15 quantum particles joined as a 3 × 5 grid: bounds from springs

15 distinguishable particles of mass 1 move in the two-dimensional continuum at zero total momentum. They are bonded along 1–2, 1–6, 2–3, 2–7, 3–4, 3–8, 4–5, 4–9, 5–10, 6–7, 6–11, 7–8, 7–12, 8–9, 8–13, 9–10, 9–14, 10–15, 11–12, 12–13, 13–14, 14–15, and H = Σpᵢ²/2mᵢ + Σ_bonds v(r), with ħ = 1. Bound the ground-state energy E for v = −1/r and v = r.

Bounds are rounded outwards (lower ones down, upper ones up), and the constants in their formulas in the safe direction. Percentages come from the printed numbers.

If the kinetic energy is at least Σap², with each p conjugate to its bond, then E is at least the sum of the lowest levels e(a) of ap² + v. The naive split divides each particle's 1/2m equally among its bonds. Any springs kr²/2 on the bonds give a split that wastes nothing: if their ground state has ⟨r²⟩ = D on a bond, then a = kD²/2 and p = Σₗ⟨rₗ·r⟩pₗ/⟨r²⟩ (optimized Hall–Post). In the tables D, a and e are rounded down in turn, and sums count each bond of a row. For k = 1 the normal modes' z = ω² solve (z − 1)(z − 3)(z² − 3z + 1)(z² − 5z + 5)²(z² − 7z + 11)(z² − 9z + 19)(z² − 11z + 29) = 0, and are 0.382, 1, 1.38, 1.38, 2.38, 2.62, 3, 3.38, 3.62, 3.62, 4.38, 4.62, 5.62, 6.62, so Σω = ΣD ≈ 23.69.
bonds | naive a | D | a
1–2, 4–5, 11–12, 14–15 | 1/4 + 1/6 = 5/12 | 1.146355 | 0.657064
1–6, 5–10, 6–11, 10–15 | 1/4 + 1/6 = 5/12 | 1.149555 | 0.660738
2–3, 3–4, 12–13, 13–14 | 1/6 + 1/6 = 1/3 | 1.090925 | 0.595058
2–7, 4–9, 7–12, 9–14 | 1/6 + 1/8 = 7/24 | 1.022087 | 0.522330
3–8, 8–13 | 1/6 + 1/8 = 7/24 | 1.015718 | 0.515841
6–7, 9–10 | 1/6 + 1/8 = 7/24 | 1.027368 | 0.527742
7–8, 8–9 | 1/8 + 1/8 = 1/4 | 0.984531 | 0.484650

For v = −1/r, scaling gives e(a) = −1/a. The best springs obey k ∝ 1/D^(3/2), solved by iteration (0.2 s) and rounded.
bond | naive e | e at k = 1 | tuned k | D | a | e
1–2 (×4) | −2.400 | −1.522 | 0.59 | 1.4518 | 0.6217 | −1.609
1–6 (×4) | −2.400 | −1.514 | 0.58 | 1.4719 | 0.6282 | −1.592
2–3 (×4) | −3.000 | −1.681 | 0.74 | 1.2466 | 0.5749 | −1.740
2–7 (×4) | −3.429 | −1.915 | 0.85 | 1.1371 | 0.5495 | −1.820
3–8 (×2) | −3.429 | −1.939 | 0.91 | 1.0864 | 0.5370 | −1.863
6–7 (×2) | −3.429 | −1.895 | 0.8 | 1.1850 | 0.5616 | −1.781
7–8 (×2) | −4.000 | −2.064 | 1 | 1.0219 | 0.5221 | −1.916
Summing over bonds gives E ≥ −66.632 (naive), −38.324 (k = 1) and −38.164 (tuned k). Parabolas α + 0.882 kr²/2 that touch v lie above it, so envelope theory gives Σα + Σω ≤ −28.615 + 20.315 × √0.882, and E ≤ −9.536. A Gaussian with variances sD has ⟨H⟩ ≤ 5.0787/s − 24.671/√s, so E ≤ −29.961 at s = 0.17. Write it as exp(−ρ²/4s). Any function of this hyperradius ρ sees at most −0.72553∇² − 127.01/ρ in 28 dimensions, the operator that reproduces those terms, so E ≤ −30.499.
Thus −38.164 ≤ E ≤ −30.499. Relative to the best upper bound, the three splits fall short by 118%, 26% and 25%, and the envelope misses by 69%. Tuning the springs closes 2% of the gap left at k = 1.

For v = r, scaling gives e(a) ≥ 1.73721 a^(1/3). The best springs obey k ∝ 1/√D, solved by iteration (0.2 s) and rounded.
bond | naive e | e at k = 1 | tuned k | D | a | e
1–2 (×4) | 1.297 | 1.51027 | 0.91 | 1.195312 | 0.650090 | 1.50490
1–6 (×4) | 1.297 | 1.51308 | 0.91 | 1.199785 | 0.654965 | 1.50866
2–3 (×4) | 1.204 | 1.46118 | 0.94 | 1.120324 | 0.589909 | 1.45695
2–7 (×4) | 1.152 | 1.39905 | 0.98 | 1.039512 | 0.529486 | 1.40541
3–8 (×2) | 1.152 | 1.39323 | 0.98 | 1.029673 | 0.519510 | 1.39653
6–7 (×2) | 1.152 | 1.40386 | 0.97 | 1.050411 | 0.535131 | 1.41038
7–8 (×2) | 1.094 | 1.36456 | 1 | 0.991007 | 0.491047 | 1.37054
Summing over bonds gives E ≥ 26.596 (naive), 31.85762 (k = 1) and 31.85858 (tuned k). Parabolas α + 1.01 kr²/2 that touch v lie above it, so envelope theory gives Σα + Σω ≤ 11.501 + 23.044 × √1.01, and E ≤ 34.660. A Gaussian with variances sD has ⟨H⟩ ≤ 5.7609/s + 28.998 √s, so E ≤ 31.978 at s = 0.54. Functions of its hyperradius see at most −0.82299∇² + 5.5293 ρ in 28 dimensions, so E ≤ 31.965.
Thus 31.85858 ≤ E ≤ 31.965. Relative to the best upper bound, the three splits fall short by 17%, 0.34% and 0.33%, and the envelope misses by 8.4%. Tuning the springs closes under 1% of the gap left at k = 1.